Which excitation classes a density-matrix bound needs: s-tetrazine (C₂H₂N₄) with C–H at 1.9 Å, (10e, 10o)

The model geometry is planar D2h, with these bond lengths in Å: C1–N1, C1–N4, C2–N2, C2–N3 1.33; N1–N2, N3–N4 1.31; C1–H1, C2–H2 1.09. Angle: N2–N1–C1 117°. From there C1–H1 and C2–H2 are set to 1.9 Å, the pieces moving rigidly. H is the Coulomb Hamiltonian of 10 electrons in the 10 natural orbitals of a ¹Ag CASSCF/6-31G solution, with 16 inner orbitals (5 ag, 3 b₃g, 4 b₁u, 4 b₂u) kept full. This finite model is defined by its integrals in double precision, and its lower bounds say nothing about the continuum.

Orbitals (D2h labels; main atomic weights):
1 (b₃u): π(C–N, N–N); N 2p 69%, C 2p 31%
2 (b₂g): π(C–N); C 2p 63%, N 2p 37%
3 (b₁g): π(N–N); N 2p 100%
4 (b₁u): σ(C–H); C 2p 41%, H 1s 41%
5 (ag): σ(C–H); H 1s 51%, C 2p 33%
6 (b₁u): σ*(C–H); H 1s 59%, C 2p 27%
7 (ag): σ*(C–H); H 1s 49%, C 2p 30%
8 (au): π*(N–N); N 2p 100%
9 (b₃u): π*(C–N); C 2p 69%, N 2p 31%
10 (b₂g): π*(C–N, N–N); N 2p 62%, C 2p 37%

The determinant Φ with occupations |2222200000⟩ lies at −294.0899 hartree. E is H's lowest singlet eigenvalue, in millihartree (mEh) from there, and −E will be called the correlation energy. If operators are sorted by whether each index is filled or empty in Φ, which classes tighten the lower bound?

Energy bounds are rounded outwards (lower ones down, upper ones up). The gaps and percentages that follow come from the printed numbers.

⟨H⟩ is linear in the one- and two-electron density matrices (the moments), so its minimum under conditions that every state obeys is a lower bound, here certified in interval arithmetic. The minimizing moments are called the optimum. With annihilators a, occupations n = a†a and their total N, ⟨B†B⟩ ≥ 0 for any linear combination B of monomials aa (D), a†a† (Q) or a†a (G). For aaa (T1) or a†aa (T2), the three-electron terms cancel in ⟨B†B + BB†⟩ ≥ 0. The moments are spin-invariant, and obey the sum rules ⟨X(N − 10)⟩ = ⟨XS_z⟩ = 0 for X = 1 or a†a.

Full CI (2,584 ¹Ag functions) gives a state Ψ with the leading weights |2222200000⟩ 0.698, |2221111000⟩ 0.065, |2112200110⟩ 0.034, |2202200200⟩ 0.025, |2222020000⟩ 0.022, |2022200020⟩ 0.017 and occupations 1.942, 1.869, 1.861, 1.829, 1.809, 0.190, 0.171, 0.145, 0.127, 0.056. Ψ proves E ≤ −226.15 and is numerically exact, so a lower bound's gap to that is its own slack. DQG gives E ≥ −260.1 in 0.6 s, a gap of 33.95 mEh, or 15% of the correlation energy.

Write o for an annihilator on the filled orbitals 1, 2, 3, 4 and 5, and v for one on the empty 6, 7, 8, 9 and 10. The column Φ has ⟨B†B⟩, or ⟨B†B + BB†⟩, in Φ for a monomial B on distinct spin orbitals. Moments are uncertified. Barring one class of monomials from the B of DQG gives:
class | monomials | Φ | E ≥ without it | factor on the gap
oo (D) | C(10,2) = 45 | 1 | −267.5 | ×1.22
ov (D) | 10×10 = 100 | 0 | −265.1 | ×1.15
vv (D) | C(10,2) = 45 | 0 | −267.8 | ×1.23
o†o† (Q) | C(10,2) = 45 | 0 | −264.5 | ×1.13
o†v† (Q) | 10×10 = 100 | 0 | −263.8 | ×1.11
v†v† (Q) | C(10,2) = 45 | 1 | −264.4 | ×1.13
o†o (G) | 10×10 = 100 | 0 | −1751 | ×44.9
o†v (G) | 10×10 = 100 | 0 | −733 | ×14.9
v†o (G) | 10×10 = 100 | 1 | −655 | ×12.6
v†v (G) | 10×10 = 100 | 0 | −1829 | ×47.2

Without vv, the optimum violates D, for example on orbitals 6 [σ*(C–H)] and 8 [π*(N–N)]. Take B₁ = a₆↓a₆↑ and B₂ = a₈↓a₈↑.
rounded mean of | Ψ | optimum
B₁†B₁ = n₆↑n₆↓ | 0.052 | 0.066
B₂†B₂ = n₈↑n₈↓ | 0.040 | 0.031
B₁†B₂ = a†₆↑a†₆↓a₈↓a₈↑ | 0.000 | −0.078
In the last column the cross term's size exceeds the Cauchy–Schwarz limit √(0.066×0.031) = 0.045. For B = B₁ + B₂, ⟨B†B⟩ = 0.066 + 0.031 − 2×0.078 = −0.059, against 0.092 in Ψ.

Without o†o†, the optimum violates Q, for example on orbitals 2 [π(C–N)] and 4, 5 [σ(C–H)]. Take B₁ = a†₅↑a†₅↓, B₂ = a†₄↑a†₄↓ and B₃ = a†₂↑a†₂↓.
rounded mean of | Ψ | optimum
B₁†B₁ = (1−n₅↑)(1−n₅↓) = 1 − n₅↑ − n₅↓ + n₅↑n₅↓ | 0.053 | 0.064
B₂†B₂ = (1−n₄↑)(1−n₄↓) = 1 − n₄↑ − n₄↓ + n₄↑n₄↓ | 0.042 | 0.041
B₃†B₃ = (1−n₂↑)(1−n₂↓) = 1 − n₂↑ − n₂↓ + n₂↑n₂↓ | 0.029 | 0.024
B₁†B₂ = a₅↓a₅↑a†₄↑a†₄↓ = a†₄↑a†₄↓a₅↓a₅↑ | 0.039 | 0.034
B₁†B₃ = a₅↓a₅↑a†₂↑a†₂↓ = a†₂↑a†₂↓a₅↓a₅↑ | 0.003 | −0.030
B₂†B₃ = a₄↓a₄↑a†₂↑a†₂↓ = a†₂↑a†₂↓a₄↓a₄↑ | 0.003 | 0.019
For B = B₁ − B₂ + B₃, the last column gives ⟨B†B⟩ = 0.064 + 0.041 + 0.024 − 2×0.034 − 2×0.030 − 2×0.019 = −0.037, against 0.046 in Ψ.

Without v†v, the optimum violates G, for example on orbitals 2 [π(C–N)], 8 [π*(N–N)] and 10 [π*(C–N, N–N)]. Take B₁ = a†₂↑a₈↑ and B₂ = a†₈↓a₁₀↓.
rounded mean of | Ψ | optimum
B₁†B₁ = (1−n₂↑)n₈↑ = n₈↑ − n₂↑n₈↑ | 0.026 | 0.183
B₂†B₂ = (1−n₈↓)n₁₀↓ = n₁₀↓ − n₈↓n₁₀↓ | 0.026 | 0.134
B₁†B₂ = a†₈↑a₂↑a†₈↓a₁₀↓ = a†₈↑a†₈↓a₁₀↓a₂↑ | 0.001 | −0.438
In the last column the cross term's size exceeds the Cauchy–Schwarz limit √(0.183×0.134) = 0.157. For B = B₁ + B₂, ⟨B†B⟩ = 0.183 + 0.134 − 2×0.438 = −0.559, against 0.054 in Ψ.

Now add one three-index class to DQG. An eigenvalue is the least value of a condition's mean square over B with coefficients of norm 1, here at the DQG optimum (– if above −10⁻⁵).
class | monomials | Φ | eigenvalue | E ≥ | gap closed
ooo (T1) | C(10,3) = 120 | 1 | – | −260.1 | 0%
oov (T1) | C(10,2)×10 = 450 | 0 | −0.025 | −254.5 | 16%
ovv (T1) | 10×C(10,2) = 450 | 0 | −0.028 | −254.3 | 17%
vvv (T1) | C(10,3) = 120 | 1 | – | −260.1 | 0%
o†oo (T2) | 10×C(10,2) = 450 | 0 | −0.0090 | −259.8 | 0.9%
o†ov (T2) | 10×10×10 = 1000 | 0 | −0.026 | −253.8 | 19%
o†vv (T2) | 10×C(10,2) = 450 | 1 | – | −260.1 | 0%
v†oo (T2) | 10×C(10,2) = 450 | 1 | – | −260.1 | 0%
v†ov (T2) | 10×10×10 = 1000 | 0 | −0.026 | −253.4 | 20%
v†vv (T2) | 10×C(10,2) = 450 | 0 | −0.013 | −259.8 | 0.9%

Within v†ov, the DQG optimum violates T2, for example on orbitals 4, 5 [σ(C–H)], 6, 7 [σ*(C–H)] and 9 [π*(C–N)]. Take B₁ = a†₉↓a₆↑a₄↑ and B₂ = a†₉↓a₇↑a₅↑ (braces are anticommutators).
rounded mean of | Ψ | DQG
{B₁†, B₁} = n₄↑n₆↑(1−n₉↓) + (1−n₄↑)(1−n₆↑)n₉↓ = n₉↓ + n₄↑n₆↑ − n₄↑n₉↓ − n₆↑n₉↓ | 0.047 | 0.076
{B₂†, B₂} = n₅↑n₇↑(1−n₉↓) + (1−n₅↑)(1−n₇↑)n₉↓ | 0.037 | 0.004
{B₁†, B₂} = [(1−n₉↓) + n₉↓]a†₄↑a†₆↑a₇↑a₅↑ = a†₄↑a†₆↑a₇↑a₅↑ | 0.040 | 0.037
In the last column the cross term's size exceeds the Cauchy–Schwarz limit √(0.076×0.004) = 0.017. For B = B₁ − 2B₂, ⟨B†B + BB†⟩ = 0.076 + 4×0.004 − 4×0.037 = −0.056, against 0.035 in Ψ. Alone, this 2×2 block gains next to nothing.

Two classes in the same B also bring their cross terms. The best six of the 21 pairs within T1 or T2:
pair | their separate shares | E ≥ | gap closed
o†ov with v†ov | 19% and 20% | −246.6 | 40%
oov with ovv | 16% and 17% | −246.7 | 39%
o†ov with v†vv | 19% and 0.9% | −248.3 | 35%
o†oo with v†ov | 0.9% and 20% | −248.5 | 34%
o†vv with v†ov | 0% and 20% | −249.1 | 32%
o†ov with v†oo | 19% and 0% | −249.8 | 30%

Across o†ov and v†ov, the DQG optimum violates T2, for example on orbitals 1 [π(C–N, N–N)], 3 [π(N–N)], 4 [σ(C–H)], 6 [σ*(C–H)], 8 [π*(N–N)] and 10 [π*(C–N, N–N)]. Take B₁ = a†₆↓a₁₀↑a₃↑, B₂ = a†₄↓a₈↑a₁↑ and B₃ = a†₆↓a₈↑a₁↑, with {B₁†, B₂} = 0.
rounded mean of | Ψ | DQG
{B₁†, B₁} = n₃↑(1−n₆↓)n₁₀↑ + (1−n₃↑)n₆↓(1−n₁₀↑) = n₆↓ − n₃↑n₆↓ + n₃↑n₁₀↑ − n₆↓n₁₀↑ | 0.0206 | 0.0413
{B₂†, B₂} = n₁↑(1−n₄↓)n₈↑ + (1−n₁↑)n₄↓(1−n₈↑) | 0.0200 | 0.0348
{B₃†, B₃} = n₁↑(1−n₆↓)n₈↑ + (1−n₁↑)n₆↓(1−n₈↑) | 0.0566 | 0.0069
{B₁†, B₃} = [(1−n₆↓) + n₆↓]a†₃↑a†₁₀↑a₈↑a₁↑ = a†₃↑a†₁₀↑a₈↑a₁↑ | −0.0171 | −0.0152
{B₂†, B₃} = −[n₁↑n₈↑ − (1−n₁↑)(1−n₈↑)]a†₆↓a₄↓ = (1 − n₁↑ − n₈↑)a†₆↓a₄↓ | 0.0007 | 0.0135
For B = B₁ − B₂ + 2B₃, the last column gives ⟨B†B + BB†⟩ = 0.0413 + 0.0348 + 4×0.0069 − 4×0.0152 − 4×0.0135 = −0.0111, against 0.1958 in Ψ. Alone, this 3×3 block gains next to nothing.

Across oov and ovv, the DQG optimum violates T1, for example on orbitals 4, 5 [σ(C–H)], 6, 7 [σ*(C–H)] and 8 [π*(N–N)]. Take B₁ = a₈↓a₆↑a₅↑, B₂ = a₈↓a₇↑a₄↑ and B₃ = a₈↓a₅↑a₄↑.
rounded mean of | Ψ | DQG
{B₁†, B₁} = n₅↑n₆↑n₈↓ + (1−n₅↑)(1−n₆↑)(1−n₈↓) = 1 − n₅↑ − n₆↑ − n₈↓ + n₅↑n₆↑ + n₅↑n₈↓ + n₆↑n₈↓ | 0.042 | 0.048
{B₂†, B₂} = n₄↑n₇↑n₈↓ + (1−n₄↑)(1−n₇↑)(1−n₈↓) | 0.041 | 0.017
{B₃†, B₃} = n₄↑n₅↑n₈↓ + (1−n₄↑)(1−n₅↑)(1−n₈↓) | 0.067 | 0.012
{B₁†, B₂} = [n₈↓ + (1−n₈↓)]a†₅↑a†₆↑a₇↑a₄↑ = a†₅↑a†₆↑a₇↑a₄↑ | 0.039 | 0.028
{B₁†, B₃} = −[n₅↑n₈↓ − (1−n₅↑)(1−n₈↓)]a†₆↑a₄↑ = (1 − n₅↑ − n₈↓)a†₆↑a₄↑ | 0.000 | 0.013
{B₂†, B₃} = [n₄↑n₈↓ − (1−n₄↑)(1−n₈↓)]a†₇↑a₅↑ = −(1 − n₄↑ − n₈↓)a†₇↑a₅↑ | 0.001 | −0.010
For B = B₁ − B₂ − B₃, the last column gives ⟨B†B + BB†⟩ = 0.048 + 0.017 + 0.012 − 2×0.028 − 2×0.013 − 2×0.010 = −0.025, against 0.074 in Ψ. Alone, this 3×3 block gains next to nothing.

From the best pair, classes are added according to the eigenvalue that they expose at the last optimum.
added | eigenvalue | spin-adapted operators | E ≥ | gap over −E | DQG gap closed | seconds
o†ov, v†ov | −0.033 | 750 | −246.6 | 9.0% | 40% | 1.9
v†oo | −0.017 | 925 | −242.11 | 7.1% | 53% | 2.2
v†vv | −0.0072 | 1100 | −233.16 | 3.1% | 79% | 3.9
o†oo | −0.0034 | 1275 | −229.91 | 1.7% | 89% | 4.9
o†vv | −0.00069 | 1450 | −228.32 | 0.96% | 94% | 4.8
ooo, oov, ovv, vvv | not calculated | 1900 | −228.29 | 0.95% | 94% | 6.7

With 39% of the operators, o†ov and v†ov bring 42% of what all of T1 and T2 bring.